Adsorbed layer on the rectangular lattice, with a hard core, V₆, V₇, V₇′ and V₈

The infinite rectangular lattice consists of the integer points (x, y), with metric R² = x² + 2y². Each site has an occupation n = 0 or 1, and H = Σ V nᵢnⱼ, counting each pair once, with couplings labelled by symmetry class. No two particles may form a pair of class 1, 2, 3, 4 or 5. The particles model adatoms on the hollow sites of an fcc(110) face, ignoring any lower symmetry of the substrate.

class | R² | example | pairs per site
1 | 1 | (0,0) to (1,0) | 1
2 | 2 | (0,0) to (0,1) | 1
3 | 3 | (0,0) to (1,1) | 2
4 | 4 | (0,0) to (2,0) | 1
5 | 6 | (0,0) to (2,1) | 2
6 | 8 | (0,0) to (0,2) | 1
7 | 9 | (0,0) to (1,2) | 2
7′ | 9 | (0,0) to (3,0) | 1
8 | 11 | (0,0) to (3,1) | 2

Bound the least energy per site E₀ at each coverage θ from 0 to close packing, for (V₆, V₇, V₇′, V₈) = (20, 3, 17, 3), (5, −2, 4, −2), (−12, 8, 7, 7), (6, 6, 3, −2), (−12, −12, 10, 9), (12, 10, 11, 9), (5, 4, 4, 1), (8, 9, 7, 5) and (3, 2, −2, 2).

With spatial averages θ = ⟨n⟩ and P = ⟨nᵢnⱼ⟩, the energy per site is E = V₆P₆ + 2V₇P₇ + V₇′P₇′ + 2V₈P₈. An inequality that holds in every state of a small cluster can be averaged over all the cluster's symmetry images. That makes it a linear constraint on these moments in any configuration, periodic or not. Below, a, b, c, … are the values on a cluster's sites, in order, and brackets give the classes of their pairs. Coexisting domains of two structures attain the chord between their points (θ, E). Kanamori's method proves a chord to be E₀ by writing E minus the chord as a sum of nonnegative terms.

For (20, 3, 17, 3), E = 20P₆ + 6P₇ + 17P₇′ + 6P₈. A search of periodic cells suggests these structures, with moments (θ, P₆, P₇, P₇′, P₈):
I: the empty lattice; (0, 0, 0, 0, 0); E = 0
II: particles only at (0,0), with periods (2,2), (2,−2) (8-site cell); (1/8, 0, 0, 0, 0); E = 0
III: particles only where 2x − y ≡ 0 mod 7 (7-site cell); (1/7, 0, 1/14, 0, 1/14); E = 6/7
IV: particles only where 2x − y ≡ 0 mod 6 (6-site cell); (1/6, 0, 1/12, 1/6, 0); E = 10/3

Chord I–II is exact, as E = 20P₆ + 6P₇ + 17P₇′ + 6P₈ ≥ 0.
On the 8-site cluster a (−1,0), b (0,0), c (1,0), d (2,0), e (−1,1), f (0,1), g (1,1), k (2,1) [ab, ac, ae, af, ag, bc, bd, be, bf, bg, bk, cd, ce, cf, cg, ck, df, dg, dk, ef, eg, fg, fk, gk excluded; ad, ek in class 7′; ak, de in 8], the integer N = a+b+c+d+e+f+g+k has ⟨N⟩ = 8θ and ⟨N²⟩ = 8θ + 4P₇′ + 4P₈, so (N−1)(N−2) ≥ 0 gives L₁ = 1 − 8θ + 2P₇′ + 2P₈ ≥ 0.
On the 8-site cluster a (0,−1), b (1,−1), c (−1,0), d (0,0), e (1,0), f (2,0), g (0,1), k (1,1) [ab, ac, ad, ae, af, bc, bd, be, bf, cd, ce, cg, ck, de, df, dg, dk, ef, eg, ek, fg, fk, gk excluded; ag, bk in 6; ak, bg in 7; cf in 7′], N = a+b+c+d+e+f+g+k has ⟨N⟩ = 8θ and ⟨N²⟩ = 8θ + 4P₆ + 4P₇ + 2P₇′, so (N−1)(N−2) ≥ 0 gives L₂ = 1 − 8θ + 2P₆ + 2P₇ + P₇′ ≥ 0.
Chord II–III is exact, as E − (48θ − 6) = 3L₁ + 3L₂ + 14P₆ + 8P₇′ ≥ 0.
On a (−1,0), b (0,0), c (1,0), d (0,2) [ab, ac, bc excluded; bd in 6; ad, cd in 7], N = a+b+c−d has ⟨N⟩ = 2θ and ⟨N²⟩ = 4θ − 2P₆ − 4P₇, so N(N−1) ≥ 0 gives L₃ = θ − P₆ − 2P₇ ≥ 0.
Chord III–IV is exact, as E − (104θ − 14) = 3L₁ + 11L₂ + 8L₃ + 6P₆ ≥ 0.
On a (0,0), b (1,0), c (2,0), d (0,1), e (1,1), f (2,1) [all pairs excluded], only one particle fits, so L₄ = 1 − 6θ ≥ 0.
Also 1/6 − θ = (1/6)L₄, so IV is close-packed.

So at chemical potential μ the ground state has θ = 1/8 for 0 < μ < 48 and θ = 1/7 for 48 < μ < 104. A linear program at fixed θ also bounds E₀, starting from the range that the one-site moment leaves each term alone (Fréchet's inequalities). The table gives its bound at the θ of II, III and IV as larger clusters are admitted, and the worst gap there, relative to |E| = 10/3 of IV.

θ | 1/8 | 1/7 | 1/6 | gap
each term alone (Fréchet) | 0 | 0 | 0 | 100%
plus L on ≤ 4 sites | 0 | 0 | 0 | 100%
plus L on ≤ 6 sites | 0 | 0 | 0 | 100%
plus L on ≤ 8 sites | 0 | 6/7 | 10/3 | 0

For (5, −2, 4, −2), E = 5P₆ − 4P₇ + 4P₇′ − 4P₈. The candidates are:
I: θ = 0, E = 0
III: θ = 1/7, E = −4/7
V: particles only where x + 3y ≡ 0 mod 6 (6-site cell); (1/6, 1/6, 0, 0, 1/6); E = 1/6

On a (0,−1), b (0,0), c (3,0), d (0,1) [ab, bd excluded; ad in 6; bc in 7′; ac, cd in 8], N = a+b−c+d has ⟨N⟩ = 2θ and ⟨N²⟩ = 4θ + 2P₆ − 2P₇′ − 4P₈, so N(N−1) ≥ 0 gives L₅ = θ + P₆ − P₇′ − 2P₈ ≥ 0.
Chord I–III is exact, as E + 4θ = 2L₃ + 2L₅ + 5P₆ + 6P₇′ ≥ 0.
Chord III–V is exact, as E − (31θ − 5) = 5L₁ + 2L₃ + 7L₅ + P₇′ ≥ 0.
So θ = 1/7 for −4 < μ < 31. At θ = 1/7 the linear program's bound, with Fréchet's inequalities always kept, drops from −4/7 to −6/7 without L₃ and −6/7 without L₅. No other single L matters there.

For (−12, 8, 7, 7), E = −12P₆ + 16P₇ + 7P₇′ + 14P₈. The candidates are:
I: θ = 0, E = 0
VI: particles only at (0,0), with periods (0,2), (4,0) (8-site cell); (1/8, 1/8, 0, 0, 0); E = −3/2
VII: particles only where 2x + 3y ≡ 0 mod 6 (6-site cell); (1/6, 1/6, 0, 1/6, 0); E = −5/6

Chord I–VI is exact, as E + 12θ = 12L₃ + 40P₇ + 7P₇′ + 14P₈ ≥ 0.
Chord VI–VII is exact, as E − (16θ − 7/2) = (7/2)L₁ + 12L₃ + 40P₇ + 7P₈ ≥ 0.
So θ = 1/8 for −12 < μ < 16.

For (6, 6, 3, −2), E = 6P₆ + 12P₇ + 3P₇′ − 4P₈. The candidates are:
I: θ = 0, E = 0
VIII: particles only where 3x − y ≡ 0 mod 8 (8-site cell); (1/8, 0, 0, 0, 1/16); E = −1/4
V: θ = 1/6, E = 1/3

Chord I–VIII is exact, as E + 2θ = 2L₅ + 4P₆ + 12P₇ + 5P₇′ ≥ 0.
Chord VIII–V is exact, as E − (14θ − 2) = 2L₂ + 2L₅ + 8P₇ + 3P₇′ ≥ 0.
So θ = 1/8 for −2 < μ < 14.

For (−12, −12, 10, 9), E = −12P₆ − 24P₇ + 10P₇′ + 18P₈. The candidates are:
I: θ = 0, E = 0
IX: particles only where 2x − y ≡ 0 mod 8 (8-site cell); (1/8, 0, 1/16, 0, 0); E = −3/2
IV: θ = 1/6, E = −1/3

Chord I–IX is exact, as E + 12θ = 12L₃ + 10P₇′ + 18P₈ ≥ 0.
Chord IX–IV is exact, as E − (28θ − 5) = 5L₁ + 12L₃ + 8P₈ ≥ 0.
So θ = 1/8 for −12 < μ < 28. At θ = 1/8 the linear program's bound drops from −3/2 to −9/2 without L₃. No other single L matters there.

For (12, 10, 11, 9), E = 12P₆ + 20P₇ + 11P₇′ + 18P₈. The candidates are:
I: θ = 0, E = 0
II: θ = 1/8, E = 0
IV: θ = 1/6, E = 7/2

Chord I–II is exact, as E = 12P₆ + 20P₇ + 11P₇′ + 18P₈ ≥ 0.
On a (0,−1), b (−1,0), c (0,0), d (1,0), e (2,0), f (−1,1), g (0,1), k (1,1) [ab, ac, ad, ae, bc, bd, bf, bg, bk, cd, ce, cf, cg, ck, de, df, dg, dk, eg, ek, fg, fk, gk excluded; ag in 6; af, ak in 7; be in 7′; ef in 8], N = a+b+c+d+e+f+g+k has ⟨N⟩ = 8θ and ⟨N²⟩ = 8θ + 2P₆ + 4P₇ + 2P₇′ + 2P₈, so (N−1)(N−2) ≥ 0 gives L₆ = 1 − 8θ + P₆ + 2P₇ + P₇′ + P₈ ≥ 0.
Chord II–IV is exact, as E − (84θ − 21/2) = (1/2)L₁ + 2L₂ + 8L₆ + 9P₈ ≥ 0.
So θ = 1/8 for 0 < μ < 84. At θ = 1/6 the linear program's bound drops from 7/2 to 17/6 without L₆. No other single L matters there.

For (5, 4, 4, 1), E = 5P₆ + 8P₇ + 4P₇′ + 2P₈. The candidates are:
I: θ = 0, E = 0
II: θ = 1/8, E = 0
V: θ = 1/6, E = 7/6

Chord I–II is exact, as E = 5P₆ + 8P₇ + 4P₇′ + 2P₈ ≥ 0.
Chord II–V is exact, as E − (28θ − 7/2) = (1/2)L₁ + 2L₂ + L₆ + 2P₇ ≥ 0.
So θ = 1/8 for 0 < μ < 28. At θ = 1/6 the linear program's bound drops from 7/6 to 13/12 without L₆. No other single L matters there.

For (8, 9, 7, 5), E = 8P₆ + 18P₇ + 7P₇′ + 10P₈. The candidates are:
I: θ = 0, E = 0
II: θ = 1/8, E = 0
VII: θ = 1/6, E = 5/2

Chord I–II is exact, as E = 8P₆ + 18P₇ + 7P₇′ + 10P₈ ≥ 0.
On a (−1,0), b (0,0), c (1,0), d (2,0), e (−1,1), f (0,1), g (1,1), k (2,1), l (0,2), m (1,2), add these lines, whose means follow the arrows:
  −(b + c + e + f + g + k + l + m) → −8θ
  bl + cm → 2P₆
  al + bm + cl + dm → 4P₇
  ek − ad → 0, in class 7′
Over 25 allowed states the least sum is −1, so L₇ = 1 − 8θ + 2P₆ + 4P₇ ≥ 0.
Chord II–VII is exact, as E − (60θ − 15/2) = (7/2)L₁ + 4L₇ + 2P₇ + 3P₈ ≥ 0.
So θ = 1/8 for 0 < μ < 60.

For (3, 2, −2, 2), E = 3P₆ + 4P₇ − 2P₇′ + 4P₈. The candidates are:
I: θ = 0, E = 0
X: particles only at (0,0), with periods (3,0), (0,3) (9-site cell); (1/9, 0, 0, 1/9, 0); E = −2/9
IV: θ = 1/6, E = 0

Chord I–X is exact, as E + 2θ = 2L₅ + P₆ + 4P₇ + 8P₈ ≥ 0.
On (0,0), (3,0) [in class 7′], L₈ = ⟨a(1−b)⟩ = θ − P₇′ ≥ 0.
On a (−1,0), b (0,0), c (1,0), d (2,0), e (−1,1), f (0,1), g (1,1), k (2,1), l (0,2), m (1,2), o (2,2), add:
  a − (b + c + e + f + g + k + l + m + o) → −8θ
  bl + cm + do → 3P₆
  2dm + al + bm + cl + co → 6P₇
  ek − 2ad → −P₇′
  eo − ak → 0, in class 8
  bo − am → 0, in a further class 9, with R² = 12
Over 33 allowed states the least sum is −1, so L₉ = 1 − 8θ + 3P₆ + 6P₇ − P₇′ ≥ 0.
Chord X–IV is exact, as E − (4θ − 2/3) = (4/3)L₈ + (2/3)L₉ + P₆ + 4P₈ ≥ 0.
So θ = 1/9 for −2 < μ < 4.

The searches whose results were kept took 0.2 s, with candidate clusters and inequalities already listed.